⁴⁶V in the f7/2–p3/2 shell model with a surface delta force, spin 0

⁴⁶V is modelled as three protons and three neutrons outside an inert ⁴⁰Ca core, in the finite basis of the orbits 0f7/2 and 1p3/2 at ε = 0 and 2.1 MeV. They interact only through the surface delta force −4πA δ(Ω₁₂), with all radial integrals set to 1 and A = 0.8 MeV for pairs of isospin 0 and 0.5 MeV for isospin 1. Bound E, the lowest of the 104 levels with spin I = 0.

Bounds are rounded outwards (lower ones down, upper ones up). Gaps come from the printed numbers, and each set of other percentages is rounded to sum to 100%, counting any unlisted rest.

Diagonal elements of the interaction V, in MeV:
f7/2–f7/2, J = 0…7: −2.00, −1.68, −0.48, −0.79, −0.23, −0.75, −0.12, −1.31
f7/2–p3/2, J = 2…5: −1.10, −1.22, −0.10, −2.13 (T = 0) and −1.03, 0, −0.32, 0 (T = 1)
p3/2–p3/2, J = 0…3: −1.00, −0.96, −0.20, −0.96
Between J = 0 pairs in f7/2, p3/2, V ≈ [−2.00, −1.41; −1.41, −1.00].

Average over all determinants of protons (f7/2)³, neutrons (f7/2)³. Pair counts times means of the unrounded V, isospin 0 then 1, are 5.0625·(−1.067) + 9.9375·(−0.286) for f7/2–f7/2. With Σε = 0, this centroid, taken without regard to spin, is −8.24.

H is the sum over 15 pairs of V + (ε₁ + ε₂)/5, whose lowest eigenvalues, with their (J, T), are at least −2.768 (0, 1), −2.576 (5, 0), −2.520 (3, 0) and −2.372 (1, 0). So E ≥ 15·(−2.768) ≥ −41.52. By Yang's bound one pair state holds at most 6·20/(2·24) = 5/2 pairs, so filling the multiplets gives E ≥ (15/2)·(−2.768) + (15/2)·(−2.576) ≥ −40.08.

Minimizing ⟨H⟩ over two-body density matrices that obey necessary conditions gives a lower bound. Coupled to good angular momentum, the matrix has 30 entries, with ⟨I²⟩ = 0. D, Q and G require ⟨O†O⟩ ≥ 0 for O = aa, a†a† and a†a, and T1 and T2 require ⟨O†O + OO†⟩ ≥ 0 for a†a†a† and a†a†a, in blocks labelled by the rank and isospin of O. Where a row's optimum clearly violates a block not yet imposed, one is named.
conditions | blocks, largest size | E ≥ | gap | violated eigenvalue | time
D | 12, 3 | −39.65 | 249% | G(1, 0): −0.59 | 10 ms
DQ | 24, 3 | −39.65 | 249% | G(1, 0): −0.59 | 20 ms
DG | 28, 4 | −23.74 | 72% | T2(1/2, 1/2): −0.14 | 30 ms
DQG | 40, 4 | −23.74 | 72% | T2(1/2, 1/2): −0.14 | 30 ms
+T1 | 58, 12 | −23.74 | 72% | T2(1/2, 1/2): −0.14 | 60 ms
+T2 | 79, 34 | −20.24 | 33% | – | 0.2 s
From above, diagonalization (4,280 states, 0.2 s) gives −17.23. So −20.24 ≤ E ≤ −17.23 MeV, with the lower bound from the +T2 row, whose own certificate isn't printed. Gaps to that upper bound are shares of 8.99 MeV, the trial state's gain below the centroid.

In the trial state, the DQG certificate's squares make up its gap of 6.51 MeV (G 76%, D 24%). Of its 16 G blocks, these matter most. Listed, from unrounded values, are the lowest eigenvalue at the DQ optimum, the MeV lost if the block is dropped, its squares' value in the trial state, and the main transitions in its leading square (where that is well determined).
block | eigenvalue | loss | value | transitions
(0, 1) | −0.41 | 5.3 | 2.14 | 54% f7/2→f7/2, 46% p3/2→p3/2
(5, 0) | −0.17 | 1.1 | 0.59 | 54% p3/2→f7/2, 37% f7/2→p3/2, 9% f7/2→f7/2
(3, 0) | −0.50 | 0.93 | 0.48 | 80% f7/2→f7/2, 10% p3/2→f7/2, 7% f7/2→p3/2
(3, 1) | −0.32 | 0.52 | 1.60 | 41% p3/2→p3/2, 28% f7/2→f7/2, 19% p3/2→f7/2
(1, 0) | −0.59 | 0.41 | 0.12 | –

The orbits' occupations (uncertified), and the number of pairs in the fullest J = 0 isotriplet:
optimum | f7/2 | p3/2 | pairs
DQ | 4.16 | 1.84 | 5.35
DQG | 4.34 | 1.66 | 2.43
+T1 | 4.34 | 1.66 | 2.43
+T2 | 4.75 | 1.25 | 1.85
diagonalization | 4.79 | 1.21 | 1.59

With ⟨H⟩ ≤ −17.23 added, the last rung proves that the lowest state has, on average, 2.94 to 5.86 nucleons in f7/2 and 0.14 to 3.06 in p3/2. So f7/2 holds at least 0.14 fewer than the 6 of simple filling.